Temple's bound for H₅⁴⁺ as a piece of the body-centred cubic lattice

Nuclei 1–5, each of charge 1, are fixed at (0,2,0), (1,1,1), (2,0,0), (2,2,2) and (3,3,3), in units of 3/√3. An electron in ℝ³, at distances r₁, …, r₅ from them, has H = −½Δ − 1/r₁ − … − 1/r₅ in atomic units. We enclose its ground energy E from a trial function's mean ⟨H⟩ and variance σ².

Bounds are rounded outwards (lower ones down, upper ones up), and gaps come from the printed numbers. Each basis's ⟨H⟩ and Eckart's numerator are rounded up, and ρ and Eckart's denominator down.

The point group Cs makes the sites within {1,3} equivalent. The distances, which the sums use unrounded, are
site | to 1 | to 2 | to 3 | to 4 | to 5 | others' charge/distance, summed | ⟨H⟩ in its 1s orbital
1 | 0 | 3 | 4.90 | 4.90 | 7.55 | 0.874 | −1.37
2 | 3 | 0 | 3 | 3 | 6 | 1.17 | −1.66
4 | 4.90 | 3 | 4.90 | 0 | 3 | 1.07 | −1.57
5 | 7.55 | 6 | 7.55 | 3 | 0 | 0.765 | −1.26

The ground state has no node, so the group leaves it unchanged, and all trial functions below are invariant too. If ρ is at most the next level of that symmetry, then ⟨(H−E)(H−ρ)⟩ ≥ 0, so E ≥ ⟨H⟩ − σ²/(ρ − ⟨H⟩) once ⟨H⟩ < ρ. Birman–Schwinger with N Sturmian shells on each of the 5 sites and a bounded tail certifies these floors under the first three such levels:
N | lowest | second | third | time
2 | −2.75 | −2.74 | −2.72 | 50 ms
4 | −1.87 | −1.76 | −1.67 | 60 ms
6 | −1.76 | −1.58 | −1.41 | 0.1 s
8 | −1.73 | −1.55 | −1.34 | 0.5 s
11 | −1.721 | −1.528 | −1.311 | 3.8 s
So take ρ = −1.53.

As a first trial function u, add up
2e^(−rᵢ²) for i = 1,3;
3e^(−0.12r₂²) + 10e^(−r₂²);
e^(−0.12r₄²) + 5e^(−r₄²);
e^(−r₅²).
With T = −½Δ and V = T − H, normalized u has ⟨T⟩ = 0.442, ⟨V⟩ = 2.093, ‖Tu‖² = 0.785, 2⟨Tu,Vu⟩ = 2.902 and ⟨V²⟩ = 5.241. So ⟨H⟩ is in [−1.652, −1.651] and σ² = ‖Hu‖² − ⟨H⟩² ≈ 0.785 − 2.902 + 5.241 − 2.727, from unrounded integrals, is at most 0.397, which gives E ≥ −1.652 − 0.397/0.121 ≥ −4.94.

Now give each site Gaussians with exponents 0.025×2.5ʲ, j = 0–31 for s, 1–10 for p, 1–6 for d and 2–4 for f, and keep their combinations of that symmetry; the interval integrals take 17 s. Temple uses the Ritz vector, and Lehmann's bound is Temple's maximized over the basis, which grows in j or in angular momentum, whichever gives the smaller σ². The split is the percentage of σ² within 0.12 of a site, from 0.12 to 1.2, and beyond 1.2 (uncertified).
basis | size | ⟨H⟩ | σ² ≤ | split | Temple | Lehmann | its gap/(−E)
s, j≤3 | 16 | −1.659 | 0.296 | 39/52/9 | −3.96 | −3.73 | 121%
s, j≤6 | 28 | −1.702 | 0.202 | 83/13/4 | −2.88 | −2.68 | 57%
s, j≤10 | 44 | −1.703 | 0.0505 | 74/10/16 | −2.00 | −1.98 | 16%
s, j≤15 | 64 | −1.7038 | 0.0168 | 24/28/48 | −1.801 | −1.794 | 5.3%
sp, j≤15 | 154 | −1.7145 | 0.00504 | 75/10/15 | −1.742 | −1.741 | 1.5%
sp, j≤20 | 174 | −1.71454 | 0.00175 | 28/28/44 | −1.7241 | −1.7223 | 0.45%
spd, j≤20 | 258 | −1.71488 | 0.000526 | 74/8/18 | −1.7178 | −1.7176 | 0.16%
spd, j≤25 | 278 | −1.714882 | 0.000179 | 24/23/53 | −1.71586 | −1.71576 | 0.051%
spdf, j≤25 | 335 | −1.714908 | 5.67×10⁻⁵ | 69/11/20 | −1.71522 | −1.71520 | 0.017%
spdf, j≤31 | 359 | −1.7149080 | 2.04×10⁻⁵ | 14/32/54 | −1.715019 | −1.715001 | 0.0054%
In the last row Temple's bound is 2.04×10⁻⁵/0.185 ≈ 0.00011 under ⟨H⟩, and beats the Sturmian floor −1.721.

Raising the top exponent from 6.1 to 238 divides σ² by 4.0 and lifts Temple's bound by 0.88, while the unrounded ⟨H⟩ moves by 0.001. A missing cusp costs variance in proportion to (charge × ψ)² at the site. The best ψ has |ψ| = 0.11 at {1,3}, |ψ| = 0.48 at {2}, |ψ| = 0.26 at {4} and |ψ| = 0.030 at {5}, which, counting every site, predicts shares of 7%, 71%, 21% and <1%; within 0.12 of the sites, the row s, j≤6 has 7%, 72%, 21% and <1%.

Leaving out some of the 359 functions moves the two unrounded bounds as follows:
left out | ⟨H⟩ rises by | Lehmann falls by
j>10 | 5.7×10⁻⁶ | 0.18
exponents up to 0.0625 | 3.2×10⁻⁶ | 2.8×10⁻⁵
p | 0.0015 | 0.018
d | 0.00024 | 0.0034
f | 2.5×10⁻⁵ | 0.00056
those on {1,3} | 0.0058 | 0.0081
those on {2} | 0.050 | 0.079
those on {4} | 0.013 | 0.0067
those on {5} | 0.00020 | 0.00040

The second level's floor from N = 4, −1.76, is under E itself and can't serve as ρ. With ρ = −1.58 from N = 6, Temple's last gap would be 0.00015 in place of 0.00011. Lehmann's method with two levels under ρ = −1.32 gives E ≥ −1.714952. Its floor for the second level of this symmetry, with the second Ritz value, puts that level in [−1.518902, −1.518818], which is [0.19600, 0.19614] above E. By Eckart's inequality, at most (⟨H⟩ − E)/(ρ − E) ≤ 4.4×10⁻⁵/0.184 ≤ 0.00024 of the last Ritz vector's squared norm lies outside the true state. Altogether −1.714952 ≤ E ≤ −1.714908.